Stability against breakup of charges (−1, −1, −1, +2) of masses (5, 5, 5, 1)

Four point charges move in continuous three-dimensional space, with H = Σ pᵢ²/2mᵢ + Σᵢ<ⱼ qᵢqⱼ/rᵢⱼ and ħ = 1. Particles 1 to 4 have charges −1, −1, −1, +2 and masses 5, 5, 5, 1. E is the bottom of the spectrum, at zero total momentum. No exclusion principle is imposed, as if identical particles were bosons or all had different internal states. Labels such as 14 name groups of particles. Is there a bound state, and by how much?

All bounds are rounded outwards (lower ones down, upper ones up), with T and the required −V rounded up. Percentages come from the printed numbers and, except the first trial function's, are rounded down.

By the HVZ theorem the continuum starts at the lowest breakup into two fragments. A trial energy proves binding only against lower bounds on those. A fragment with no attraction counts as 0, and a pair with attraction −g/r and ν = 1/mᵢ + 1/mⱼ has −g²/(2ν). Triples are bounded below by a verified local energy (Barta) or by their pairs. Upper bounds come from Gaussians or from their own breakups. Rounded outwards:
14, 24, 34: g = 2, ν = 1.2, energy [−1.66667, −1.66666]
124, 134, 234: [−2.65242, −2.64760], at least 58% below its pair 14

The breakups, up to symmetry, are:
fragments | their charges | energy
124 + 3 | 0, −1 | [−2.65242, −2.64760]
12 + 34 | −2, +1 | [−1.66667, −1.66666]
123 + 4 | −3, +2 | 0
The lowest is 124 + 3.

A first trial function is exp(−Σ aᵢⱼrᵢⱼ²), with a₁₄ = a₂₄ = a₃₄ = 0.33 and the rest zero. Its kinetic energy is (3/2)Σaν ≈ (3/2)(3 × 0.33 × 1.2) ≈ 1.782. Each ⟨1/r⟩ is √(8/(πΩ)), where Ω is the pair's resistance in a network of conductances aᵢⱼ: Ω₁₂ = Ω₁₃ = Ω₂₃ = 6.061, Ω₁₄ = Ω₂₄ = Ω₃₄ = 3.030. The potential energy is 3 × 0.6482 − 6 × 0.9167 ≈ −3.556. The total, about −1.774, is 33% short of −2.65242.

Sums of such Gaussians, symmetrized and with every aᵢⱼ locally optimized as a random search adds terms, under a growing cap on their widths, give in ball arithmetic the upper bounds U. Margins are relative, and rounded down.
Gaussians | U | margin below −2.65242 | below −2.64760 (no proof) | seconds
1 | −2.447 | −7.75% | −7.58% | 0.02
3 | −2.720 | 2.54% | 2.73% | 0.08
8 | −2.782 | 4.88% | 5.07% | 0.3
20 | −2.79012 | 5.19% | 5.38% | 1.2
60 | −2.79106 | 5.22% | 5.41% | 2.7
200 | −2.79111 | 5.22% | 5.42% | 17

U first passes −2.65242 with three Gaussians. The system is bound, by at least 0.138. A separate splitting of H into triples gives E ≥ −3.0957, so the binding energy is at most 0.449.

In the last trial state (⟨1/r⟩ is rounded so as to raise the energy, and ⟨r⟩ is uncertified):
pairs | qᵢqⱼ | ⟨1/r⟩ | ⟨r⟩ | ⟨r⟩ of the pair alone
12, 13, 23 | +1 | 0.83440 | 1.55 | –
14, 24, 34 | −2 | 1.3475 | 1.17 | 0.900
Its potential energy is thus V ≤ −5.5818, and its kinetic energy is found to be T ≤ 1.0723/m₁ + 1.0723/m₂ + 1.0723/m₃ + 2.1478/m₄. For other masses the same state, best dilated, gives E ≤ −V²/(4T). That proves binding if it's below each breakup whose fragments don't have opposite charges, since a 1/r tail binds any that do. For a fragment of three or more, lighter particles keep the lower bound, and ones f times as heavy at worst multiply it by f. For example:
change | T | E ≤ | those breakups ≥ | verdict
m₁ × 0.5 | 3.0057 | −2.5914 | −2.6525 (1 + 234) | undecided
m₁ × 0.9 | 2.8151 | −2.7669 | −2.6525 (1 + 234) | bound
m₁ × 1.1 | 2.7717 | −2.8102 | −2.9177 (124 + 3) | undecided
m₁ × 2 | 2.6840 | −2.9020 | −5.3049 (124 + 3) | undecided
m₄ × 0.5 | 4.9390 | −1.5770 | −2.6525 (1 + 234) | undecided
m₄ × 0.9 | 3.0299 | −2.5707 | −2.6525 (1 + 234) | undecided
m₄ × 1.1 | 2.5960 | −3.0004 | −2.9177 (1 + 234) | bound
m₄ × 2 | 1.7173 | −4.5356 | −5.3049 (1 + 234) | undecided
m₁, m₂ and m₃ × 0.5 | 3.4346 | −2.2678 | −2.6525 (1 + 234) | undecided
m₁, m₂ and m₃ × 0.9 | 2.8627 | −2.7209 | −2.6525 (1 + 234) | bound
m₁, m₂ and m₃ × 1.1 | 2.7327 | −2.8503 | −2.9177 (1 + 234) | undecided
m₁, m₂ and m₃ × 2 | 2.4695 | −3.1541 | −5.3049 (1 + 234) | undecided
At the original masses it's enough that −V ≥ 5.4419 > √(4 × 2.7912 × 2.65242). The repulsions add up to at most 2.504 and can only raise thresholds, so they could all be 5.5% stronger.

Suppose that only one level of the trial state's symmetry lay below ρ = −2.65242, which isn't proved. With the state's variance of 0.0423 and ρ − U ≥ 0.138, Temple's inequality would give E ≥ −2.79111056 − 0.0423/0.138 ≥ −3.098, no better than −3.0957. A further calculation, which weights the residual by the inverse kinetic energy (Lehmann and Goerisch), would give −2.7911430. Without the hypothesis, this shows only that some level lies between that value and ρ.